The one-dimensional soft-Coulomb model of H₅⁺

Four electrons on a continuous line repel by w(r) = 1/√(r² + 0.5625), in atomic units. Fixed nuclei of charges 1, 1, 1, 1 and 1 at x = −8, −4, 0, 4 and 8 attract each with v(x) = −1/√((x + 8)² + 0.5625) − 1/√((x + 4)² + 0.5625) − 1/√(x² + 0.5625) − 1/√((x − 4)² + 0.5625) − 1/√((x − 8)² + 0.5625). E is the lowest singlet, and E′ the second singlet. Nuclear repulsion is not included.

Bounds, including those on v, orbital energies and Onsager's cost, are rounded outwards (lower ones down, upper ones up). Gaps come from the printed numbers.

Cutting the line at ±15 with Neumann conditions can only lower E, and v ≥ −0.396 outside. With one, two, three or four electrons out there, their repulsion dropped and the rest bounded as below, the energy is at least −4.214 − 0.396 = −4.610, −3.073 − 2 × 0.396 = −3.865, −1.658 − 3 × 0.396 = −2.846 or −4 × 0.396 = −1.584. So a lower bound for |x| < 15 holds on the whole line, up to −4.610.

At the nuclei, v(0) = −1/√64.5625 − 1/√16.5625 − 4/3 − 1/√16.5625 − 1/√64.5625 = −2.074, v(4) = −1/√144.5625 − 1/√64.5625 − 1/√16.5625 − 4/3 − 1/√16.5625 = −2.032 and v(8) = −1/√256.5625 − 1/√144.5625 − 1/√64.5625 − 1/√16.5625 − 4/3 = −1.849. Inside the cuts, orbitals 1 to 5 have energies of at least −1.658, −1.588, −1.535, −1.383, −1.374. Dropping w gives E ≥ −2 × 1.658 − 2 × 1.588 = −6.492.

Onsager: w is positive definite, so the four electrons with countercharges 0.6, 0.7, 0.7, 0.7 and 0.6 at −8, −4, 0, 4 and 8 have energy ≥ 0, self-terms included. In place of their repulsion, v becomes −0.4/√((x + 8)² + 0.5625) − 0.3/√((x + 4)² + 0.5625) − 0.3/√(x² + 0.5625) − 0.3/√((x − 4)² + 0.5625) − 0.4/√((x − 8)² + 0.5625), at a cost of ½(4 + 0.6² + 0.7² + 0.7² + 0.7² + 0.6²)w(0) + 1.82w(4) + 1.33w(8) + 0.84w(12) + 0.36w(16) ≤ 4.832. The new levels inside the cuts give E ≥ −2 × 0.514 − 2 × 0.490 − 4.832 = −6.840, worse than dropping w.

A preliminary trial state gives E ≤ −5.09. Bazley's inequality w ≥ P[P(w + c)⁻¹P]⁻¹P − c holds for any projection P and shift c > 0. If P keeps the orbital products with energy under the cutoff −5.09 + 6c, all others stay at or above −5.09, and a finite matrix gives the bound. Projected singly, the pairs in the orbitals (1,1,2,2), even or odd under exchange, would trade means for harmonic means:
pair | number | ⟨w⟩ | 1/⟨1/(w + 0.05)⟩ − 0.05
(1,1) even | 1 | 0.559 | 0.368
(1,2) odd | 3 | 0.351 − 0.134 ≈ 0.217 | 0.186
(1,2) even | 1 | 0.351 + 0.134 ≈ 0.485 | 0.334
(2,2) even | 1 | 0.464 | 0.227
First order is about −6.492 + 0.559 + 3 × 0.217 + 0.485 + 0.464 ≈ −4.333. The cutoff −4.79 keeps 453 singlets and gives −5.119. The best trial state's main configurations in the first eight orbitals have these uncertified weights.
orbitals | energy | in that matrix's lowest state | in the best trial state
(1,2,4,5) | −1.658 − 1.588 − 1.383 − 1.374 = −6.003 | 0.2203 | 0.2250
(1,1,2,4) | −2 × 1.658 − 1.588 − 1.383 = −6.287 | 0.1648 | 0.1613
(1,2,3,4) | −1.658 − 1.588 − 1.535 − 1.383 = −6.164 | 0.1013 | 0.1011
(1,1,5,5) | −2 × 1.658 − 2 × 1.374 = −6.064 | 0.0883 | 0.0875
(1,2,2,5) | −1.658 − 2 × 1.588 − 1.374 = −6.208 | 0.0769 | 0.0761
(1,1,4,4) | −2 × 1.658 − 2 × 1.383 = −6.082 | 0.0575 | 0.0563
(2,2,4,4) | −2 × 1.588 − 2 × 1.383 = −5.942 | 0.0342 | 0.0341
all others | – | 0.2567 | 0.2586

Rayleigh–Ritz with walls at ±15 gives upper bounds, and gaps are relative to w's effect, 1.38.
c | cutoff | Neumann states | lower | upper | gap | time
0.05 | −4.79 | 453 | −5.1182 | −5.1159 | 0.17% | 0.19 s
0.15 | −4.19 | 1110 | −5.11710 | −5.11641 | 0.050% | 1.2 s
So −5.11710 ≤ E ≤ −5.11641. The trial state has ⟨Σw⟩ ≈ 0.966 and largest natural occupations 1.454, 1.320, 0.619, 0.449, with 0.90, 0.77, 0.66, 0.77 and 0.90 electrons nearest to x = −8, −4, 0, 4 and 8.

The same method encloses the other state.
state | bound without w (inside the cuts) | main orbitals and weight | lower | upper | minus E
second singlet | −6.439 | (1,2,4,5), 27% | −5.1062 | −5.1050 | [0.01021, 0.01210]

Moving the five nuclei gives:
spacings | nuclear repulsion | that plus E | E′ − E (≥ 0 by definition)
3, 3, 3, 3 | 4w(3) + 3w(6) + 2w(9) + w(12) = 2.0943 | [−3.7004, −3.6964] | [0.0526, 0.0623]
3.5, 3.5, 3.5, 3.5 | 4w(3.5) + 3w(7) + 2w(10.5) + w(14) = 1.8049 | [−3.6020, −3.5997] | [0.0234, 0.0289]
4, 4, 4, 4 | 4w(4) + 3w(8) + 2w(12) + w(16) = 1.585009 | [−3.53210, −3.53140] | [0.01021, 0.01210]
4.5, 4.5, 4.5, 4.5 | 4w(4.5) + 3w(9) + 2w(13.5) + w(18) = 1.4124 | [−3.4862, −3.4846] | [0.0022, 0.0065]
5.5, 5.5, 5.5, 5.5 | 4w(5.5) + 3w(11) + 2w(16.5) + w(22) = 1.1592 | [−3.4353, −3.4340] | [0, 0.0021]
The total rises at each step outwards.